A moment bootstrap for the attractive Hubbard model on the trimerized chain at n = 1

Spin-½ electrons move on an infinite one-dimensional lattice with sites A, B and C in each cell. Each cell's bonds, with the far end's cell offset in brackets, are of two types:
  α (in trimers): A–B, B–C, with t = 1
  β (between trimers): C–A(1), with t = 0.7
Each site has two bonds.

  H = −Σ_bonds t T_ij + Σ_sites (U/2) q_i²,

with T_ij = Σ_σ (c†_iσ c_jσ + h.c.) and q_i = n_i − 1. Here U = −8. There is n = 1 electron per site, and e is the ground-state energy per site. Which families of operators raise the lower bound on e most?

Bounds on e are rounded outwards (lower ones down, upper ones up). Gaps and percentages come from the rounded bounds.

For any operators O_a, the matrix ⟨O_a† O_b⟩ is positive semidefinite. The expectation values (moments) of a ground state averaged over the symmetries of H, particle–hole included, obey this. So the least energy of all symmetric moments that do, and that have the given density, is a lower bound, which a sum of squares certifies. Sites are named by position, so B1 is site B of cell 1. The equations of motion
  [c↑(A1), H] = −0.7 c↑(C0) − 8(n↓(A1) − ½) c↑(A1) − c↑(B1),
  [c↑(B0), H] = −[c↑(A0) + c↑(C0)] − 8(n↓(B0) − ½) c↑(B0)
suggest which O to try.

Positive density matrices on single bonds, kept throughout, give e ≥ −4.69073. At that optimum the amplitudes g = ⟨c†_i↑ c_j↑⟩ around site A have Σg² = 2 × 0.335² ≈ 0.224, within Pauli's limit ⟨n↑⟩(1 − ⟨n↑⟩) = 0.500 × 0.500 ≈ 0.250. Operators are taken from windows: those of radius 0 to 4, counted in bonds, around the sites C0 A1 hold 2, 4, 6, 8 and 10 sites. Taking as O every c_i and c†_i in the largest window gives −4.68961. That optimum has Σg² = 2 × 0.3236² ≈ 0.209. The site is empty, spin up, spin down or doubly occupied with probabilities 0.4406, 0.0594, 0.0594 and 0.4406, for which Cauchy–Schwarz allows 0.0594(√0.4406 + √0.4406)² ≈ 0.105, so no state has these moments. Adding b_iσ = (2n_i,−σ − 1)c_iσ gives −4.36589. With windows of radius 0, 1, 2, 3 and 4 this bound is −4.69073, −4.46364, −4.36673, −4.36595 and −4.36589.

Upper bounds come from trial states. Uncorrelated sites, filled at random so as to minimize just the on-site terms, have energy −4. A Hartree–Fock state in a doubled cell (densities that differ by up to 1.91 on equivalent sites) gives e ≤ −4.20491. Matrix-product states of bond dimension 16, 40 and 100 give e ≤ −4.27714, −4.27730 and −4.27733. A gap is the distance from a lower bound to −4.27733, relative to the energy −4 + 4.27733 = 0.27733 gained over the uncorrelated sites.

Each round now tries every remaining family and keeps the best. One-site operators fill the window of radius 4, and the others that of radius 3, which has 7 bonds. Here a pair i, j is a bond; a triple i, j, k is any three connected sites; l is two bonds from i; S is the spin. Adjoints and all spin components are included. The 4-site ρ is the density matrix of the sites B0 C0 A1 B1. A ground state also has ⟨[H, O]⟩ = 0, which is tried for number-conserving O of low degree whose equation needs no new moments. Each entry is the rise of the rounded lower bound, in percent of the distance 0.08856 from −4.36589 to the upper bound, and 0 stands for anything under 0.05.
family | new moments at first | round 1 | round 2 | round 3 | round 4 | round 5 | round 6
{n_i, n_i², S_i, c†_i c_j} | 98 | 2.6 | 0.9 | 0 | 0 | 0.7 | 0.5
{c_i c_i, c_i c_j} | 34 | 0 | 0.9 | 0 | 0 | 0.7 | 0.5
q_i c_j | 55 | 18.2 | 6.1 | 0.3 | 0.1 | 0.1 | 2.4
S_i c_j | 70 | 44.5 | kept | kept | kept | kept | kept
c†_i c_j c_j | 54 | 14.4 | 3.4 | 0.3 | 0.1 | 0.2 | 0.8
S_i S_j | 28 | 0 | 0 | 0 | 0 | 0 | 0
S_i b_j | 70 | 37.4 | 24.4 | kept | kept | kept | kept
c†_i c_j c_k | 229 | 6.8 | 16.5 | 2.4 | 1.1 | 1.5 | kept
S_i c_l | 70 | 3.5 | 22.0 | 6.6 | kept | kept | kept
4-site ρ | 264 | 36.0 | 15.0 | 4.0 | 1.9 | kept | kept
⟨[H, O]⟩ = 0 | 0 | 0 | 1.3 | 1.5 | 0.8 | 0.9 | 0.6
Once S_i c_j is in, the gain from S_i c_l grows from 3.5% to 22.0%. Once S_i c_j is in, the gain from c†_i c_j c_k grows from 6.8% to 16.5%. Most of what S_i c_l offered in round 2 is also supplied by S_i b_j.

In the ladder each row adds to those above it. The last columns are some uncertified means at one optimum. Sums and limits use their unrounded values.
added | moments | largest matrix | seconds for this solve alone | lower bound | gap | q_i² on A and C | q_i² on B | T_ij on α | T_ij on β | S_i·S_j on β | Σg² | its Cauchy–Schwarz limit
bonds only | 14 | 4 | <0.1 | −4.69073 | 149% | 0.872 | 0.872 | 1.338 | 1.338 | −0.096 | 0.224 | 0.112
c_i | 21 | 10 | <0.1 | −4.68961 | 149% | 0.881 | 0.881 | 1.294 | 1.294 | −0.089 | 0.209 | 0.105
b_i | 39 | 20 | <0.1 | −4.36589 | 32% | 0.935 | 0.913 | 0.789 | 0.556 | −0.028 | 0.058 | 0.061
S_i c_j | 109 | 34 | <0.1 | −4.32645 | 18% | 0.936 | 0.913 | 0.740 | 0.512 | −0.011 | 0.051 | 0.060
S_i b_j | 224 | 48 | 0.1 | −4.30484 | 9.9% | 0.938 | 0.916 | 0.693 | 0.519 | −0.016 | 0.047 | 0.058
S_i c_l | 367 | 60 | 0.2 | −4.29902 | 7.8% | 0.939 | 0.919 | 0.681 | 0.492 | −0.015 | 0.044 | 0.057
4-site ρ | 594 | 60 | 0.7 | −4.29735 | 7.2% | 0.939 | 0.920 | 0.678 | 0.498 | −0.015 | 0.044 | 0.058
c†_i c_j c_k | 1044 | 96 | 2 | −4.29598 | 6.7% | 0.939 | 0.922 | 0.671 | 0.494 | −0.015 | 0.043 | 0.057
q_i c_j | 1204 | 110 | 2 | −4.29386 | 6.0% | 0.940 | 0.923 | 0.666 | 0.481 | −0.014 | 0.042 | 0.056
all the others at once | 1519 | 124 | 3 | −4.29108 | 5.0% | 0.940 | 0.922 | 0.668 | 0.474 | −0.014 | 0.042 | 0.057
A spin with two neighbours has Σ_j S_i·S_j ≥ −1. In the row 'c_i', site A holds a spin with probability 0.119, which allows −0.119, yet the sum is −0.178. The later rows respect this to 0.01 at that site.

From the bound −4.29386 after round 6, leaving out S_i c_j costs 0.00612; c†_i c_j c_k costs 0.00338; c_i costs 0.00250; q_i c_j costs 0.00212; S_i b_j costs 0.00150; 4-site ρ costs 0.00122; b_i costs 0.00120; S_i c_l costs 0.00082.

The gap 0.01375 of the best bound splits among the terms of H by the difference of their uncertified means:
term | coefficient per site | mean in the bound | in the best trial state | part of the gap
q_i² on A and C | −8/3 | 0.93966 | 0.94431 | −0.0124
q_i² on B | −4/3 | 0.92200 | 0.92363 | −0.0022
T_ij on α bonds | −2/3 | 0.66798 | 0.65559 | 0.0083
T_ij on β bonds | −7/30 | 0.47431 | 0.38838 | 0.0201

Result: −4.29108 ≤ e ≤ −4.27733, a gap of 5.0%. The best mean-field energy found, −4.20491, is too high by 0.07242 to 0.08617.